Bounds along a uniform stretch of two electrons on charges 5/2 and 2

Two electrons move in the continuum around fixed point charges: X(1) and X(2) are a distance R apart. In atomic units Ĥ = h₁ + h₂ + 1/r₁₂ + 5/R, with h = −∇²/2 − (5/2)/r_X(1) − 2/r_X(2), and the last term of Ĥ is the Coulomb energy among the centres. The point group is C∞v, of whose rotations about the z axis only multiples of 45° are used to sort the states. Enclose the lowest singlet and triplet at R = 0.5, 1 and 2, and the two-electron levels between those sizes.

Bounds are rounded outwards (lower ones down, upper ones up), with a²L rounded down and the tangents' coefficients up. Gaps come from the printed numbers.

Certified lower bounds on the lowest few levels of h are:

R | 1σ | 2σ | 1π | 3σ
0.5 | −7.102 | −2.926 | −2.375 | −2.101
1 | −5.389 | −3.404 | −2.120 | −1.781
2 | −4.156 | −3.221 | −1.713 | −1.506

The electrons' repulsion is positive, so filling those levels gives a lower bound, called bare. Bazley's bound restores part of the repulsion, by the Cauchy–Schwarz inequality 1/r₁₂ ≥ (Q r₁₂ Q)⁻¹ on a set Q of orbital pairs. Correlated Gaussians give the upper bound. If that lies below Bazley's bound ρ on the next level of the same symmetry (or a later one, if several are treated together), their residual, weighted by the inverse kinetic energy, gives a third lower bound (Temple and Lehmann). The lowest singlet has no node and so is totally symmetric, while for other spins the lower bounds are taken over every symmetry and Gaussians are tried in the likeliest. The leading configurations' weights are uncertified. These first tables omit the Coulomb energy among the centres, and give in brackets the gap to the upper bound as a share of the trial function's mean electron repulsion W.

R | lowest singlet found | W | bare | Bazley | ρ | best enclosure
0.5 | ¹Σ⁺ (1σ)² 98% | 1.713 | −14.204 | −12.485 (6.2%) | −8.834 | [−12.37925432, −12.37924956] (0.00028%)
1 | ¹Σ⁺ (1σ)² 97% | 1.252 | −10.778 | −9.489 (6.1%) | −7.55 | [−9.41302237, −9.41301304] (0.00075%)
2 | ¹Σ⁺ (1σ)² 66%, 1σ 2σ 32% | 0.859 | −8.312 | −7.153 (6.5%) | −6.661 | [−7.0973736, −7.0973157] (0.0067%)

R | lowest triplet found | W | bare | Bazley | ρ | best enclosure
0.5 | ³Σ⁺ 1σ 2σ 97% | 0.912 | −10.028 | −9.077 (1.5%) | −8.559 | [−9.063526, −9.063279] (0.027%)
1 | ³Σ⁺ 1σ 2σ 99% | 0.809 | −8.793 | −7.973 (2.0%) | −6.629 | [−7.9568311, −7.9568002] (0.0038%)
2 | ³Σ⁺ 1σ 2σ over 99% | 0.508 | −7.377 | −6.863 (1.7%) | −5.148 | [−6.85436874, −6.85436353] (0.0010%)

R | triplet − singlet with Bazley's bounds | with the best
0.5 | [3.30224956, 3.421721] | [3.31572356, 3.31597532]
1 | [1.44001304, 1.5321998] | [1.45618194, 1.45622217]
2 | [0.2343157, 0.29863647] | [0.24294696, 0.24301007]

Scaling lengths by R turns R²Ĥ into a kinetic energy plus R times a fixed potential, so for the total energy R²E is concave. At each size a, adding the centres' unrounded energy gives totals L ≤ E ≤ U. Chords of a²L bound R²E from below, and the trial function, of kinetic energy T, gives the tangent a²T + a(U − T)R from above. U is raised by 0.0001, which covers the rounding of T for R ≥ a/2.

a | singlet [L, U] | T | a²L | tangent | halfway to the next size
0.5 | [−2.3793, −2.3791] | 8.1412 | −0.5949 | 2.0353 − 5.2601R | E(0.75) ∈ [−4.46, −3.50]
1 | [−4.4131, −4.4129] | 5.3622 | −4.4131 | 5.3622 − 9.7751R | E(1.5) ∈ [−5.07, −4.13]
2 | [−4.5974, −4.5972] | 4.6133 | −18.3896 | 18.4532 − 18.4210R | —

a | triplet [L, U] | T | a²L | tangent | halfway to the next size
0.5 | [0.9364, 0.9369] | 7.2895 | 0.2341 | 1.8224 − 3.1763R | E(0.75) ∈ [−2.5, −1.0]
1 | [−2.9569, −2.9567] | 6.4367 | −2.9569 | 6.4367 − 9.3934R | E(1.5) ∈ [−4.6, −3.4]
2 | [−4.3544, −4.3542] | 5.3010 | −17.4176 | 21.2040 − 19.3104R | —